A one-dimensional mixture of two Bose gases and two Fermi gases with contact repulsion

Spinless particles fill an infinite line, with ħ = 1, total density 1 and pair potentials λc δ(x − x′). We bound the ground-state energy per particle, E, at λ = 0.05, 0.2, 0.5 and 5.

Species | Density | Mass | c with A | c with B | c with C | c with D
A (boson) | 0.2 | 1 | 5 | 1 | 3 | 0
B (boson) | 0.1 | 1.25 | 1 | 5 | 1 | 0
C (fermion) | 0.2 | 2 | 3 | 1 | – | 2
D (fermion) | 0.5 | 2 | 0 | 0 | 2 | –

Bounds on E and e(γ) are rounded outwards (lower ones down, upper ones up). Gaps come from the printed numbers.

A Lieb–Liniger gas of density n, inverse mass μ and coupling g has the energy density μn³e(γ)/2, with γ = g/(μn). Here e rises from γ at weak coupling to π²/3, and is enclosed from its integral equation, at the unrounded γ. The lowest state of any symmetry is bosonic, so this is a lower bound for any set of species that share μ and g. Split H into such pieces, where the μ's of those that hold a species add to at most its 1/mass, and the g's of those that hold a pair to at most its λc. The pieces' energies add to a lower bound. Like fermions never meet, so their coupling counts as ∞.

λ | Piece | n | μ | g | γ | e(γ) ≥ | Energy
0.05 | ABC | 0.5 | 0.074 | 0.05 | 1.35 | 0.8000 | 0.00370
0.05 | AC | 0.4 | 0.11 | 0.1 | 2.27 | 1.141 | 0.00402
0.05 | CD | 0.7 | 0.021 | 0.1 | 6.80 | 2.019 | 0.00727
0.05 | A | 0.2 | 0.816 | 0.1 | 0.613 | 0.4331 | 0.00141
0.05 | B | 0.1 | 0.726 | 0.2 | 2.75 | 1.285 | 0.00047
0.05 | C | 0.2 | 0.295 | ∞ | ∞ | 3.289 | 0.00388
0.05 | D | 0.5 | 0.479 | ∞ | ∞ | 3.289 | 0.09846
So E ≥ 0.1192.
0.2 | ABC | 0.5 | 0.17 | 0.2 | 2.35 | 1.166 | 0.0124
0.2 | AC | 0.4 | 0.25 | 0.4 | 4.00 | 1.584 | 0.0127
0.2 | CD | 0.7 | 0.0766 | 0.4 | 7.46 | 2.092 | 0.0275
0.2 | A | 0.2 | 0.58 | 0.4 | 3.45 | 1.463 | 0.0034
0.2 | B | 0.1 | 0.63 | 0.8 | 12.7 | 2.471 | 0.0008
0.2 | C | 0.2 | 0.0034 | ∞ | ∞ | 3.289 | 0.00004
0.2 | D | 0.5 | 0.4234 | ∞ | ∞ | 3.289 | 0.0870
So E ≥ 0.143.
0.5 | ABC | 0.5 | 0.18 | 0.5 | 5.56 | 1.855 | 0.0209
0.5 | AC | 0.4 | 0.17 | 1 | 14.7 | 2.560 | 0.0139
0.5 | CD | 0.7 | 0.15 | 1 | 9.52 | 2.275 | 0.0585
0.5 | A | 0.2 | 0.65 | 1 | 7.69 | 2.116 | 0.0055
0.5 | B | 0.1 | 0.62 | 2 | 32.3 | 2.918 | 0.0009
0.5 | D | 0.5 | 0.35 | ∞ | ∞ | 3.289 | 0.0719
So E ≥ 0.171.
5 | AB | 0.3 | 0.8 | 5 | 20.8 | 2.743 | 0.0296
5 | CD | 0.7 | 0.5 | 10 | 28.6 | 2.875 | 0.2465
5 | A | 0.2 | 0.2 | 20 | 500 | 3.263 | 0.0026
So E ≥ 0.278. Unused coupling: AC 15, BB 20, BC 5.

From above, a group of species shares one Lieb–Liniger wavefunction, with μ averaged over its particles and g over its pairs. Groups that overlap are independent, and add the mean field λc n n′ for each two of their species. Separate domains divide the line; n is then the density inside one, and its energy is weighted by its share.

λ | Group | Domain (share) | n | μ | g | γ | e(γ) ≤ | Energy
0.05 | A | 1 (1) | 0.2 | 1 | 0.25 | 1.25 | 0.7559 | 0.00302
0.05 | B | 1 (1) | 0.1 | 0.8 | 0.25 | 3.13 | 1.385 | 0.00055
0.05 | C | 1 (1) | 0.2 | 0.5 | ∞ | ∞ | 3.290 | 0.00658
0.05 | D | 1 (1) | 0.5 | 0.5 | ∞ | ∞ | 3.290 | 0.10281
Mean field adds 0.01800, so E ≤ 0.1310.
0.2 | A | 1 (1) | 0.2 | 1 | 1 | 5.00 | 1.769 | 0.0071
0.2 | B | 1 (1) | 0.1 | 0.8 | 1 | 12.5 | 2.462 | 0.0010
0.2 | C | 1 (1) | 0.2 | 0.5 | ∞ | ∞ | 3.290 | 0.0066
0.2 | D | 1 (1) | 0.5 | 0.5 | ∞ | ∞ | 3.290 | 0.1028
Mean field adds 0.0720, so E ≤ 0.190.
0.5 | A | 1 (1) | 0.2 | 1 | 2.5 | 12.5 | 2.462 | 0.0098
0.5 | B | 1 (1) | 0.1 | 0.8 | 2.5 | 31.3 | 2.908 | 0.0012
0.5 | C | 1 (1) | 0.2 | 0.5 | ∞ | ∞ | 3.290 | 0.0066
0.5 | D | 1 (1) | 0.5 | 0.5 | ∞ | ∞ | 3.290 | 0.1028
Mean field adds 0.1800, so E ≤ 0.301.
5 | AB | 1 (0.73) | 30/73 | 14/15 | 145/9 | 42.0 | 2.999 | 0.0709
5 | D | 1 (0.73) | 50/73 | 0.5 | ∞ | ∞ | 3.290 | 0.1929
5 | C | 2 (0.27) | 20/27 | 0.5 | ∞ | ∞ | 3.290 | 0.0903
So E ≤ 0.355.

Method | λ = 0.05 | λ = 0.2 | λ = 0.5 | λ = 5
E ≥, pieces of one species (0.04 s per λ) | 0.1129 | 0.117 | 0.120 | 0.123
E ≥, pieces of up to two species (0.09 s) | 0.1189 | 0.142 | 0.168 | 0.278
E ≥, pieces of up to three species (0.09 s) | 0.1192 | 0.143 | 0.171 | 0.278
E ≥, pieces of up to four species (0.09 s) | 0.1192 | 0.143 | 0.171 | 0.278
E ≤, all independent | 0.1310 | 0.190 | 0.301 | 1.924
E ≤, one group | 1.0364 | 1.037 | 1.037 | 1.037
E ≤, all apart | 0.4457 | 0.595 | 0.729 | 0.963
E ≤, best grouping | 0.1310 | 0.190 | 0.301 | 0.355
best gap/upper bound | 9.0% | 25% | 43% | 22%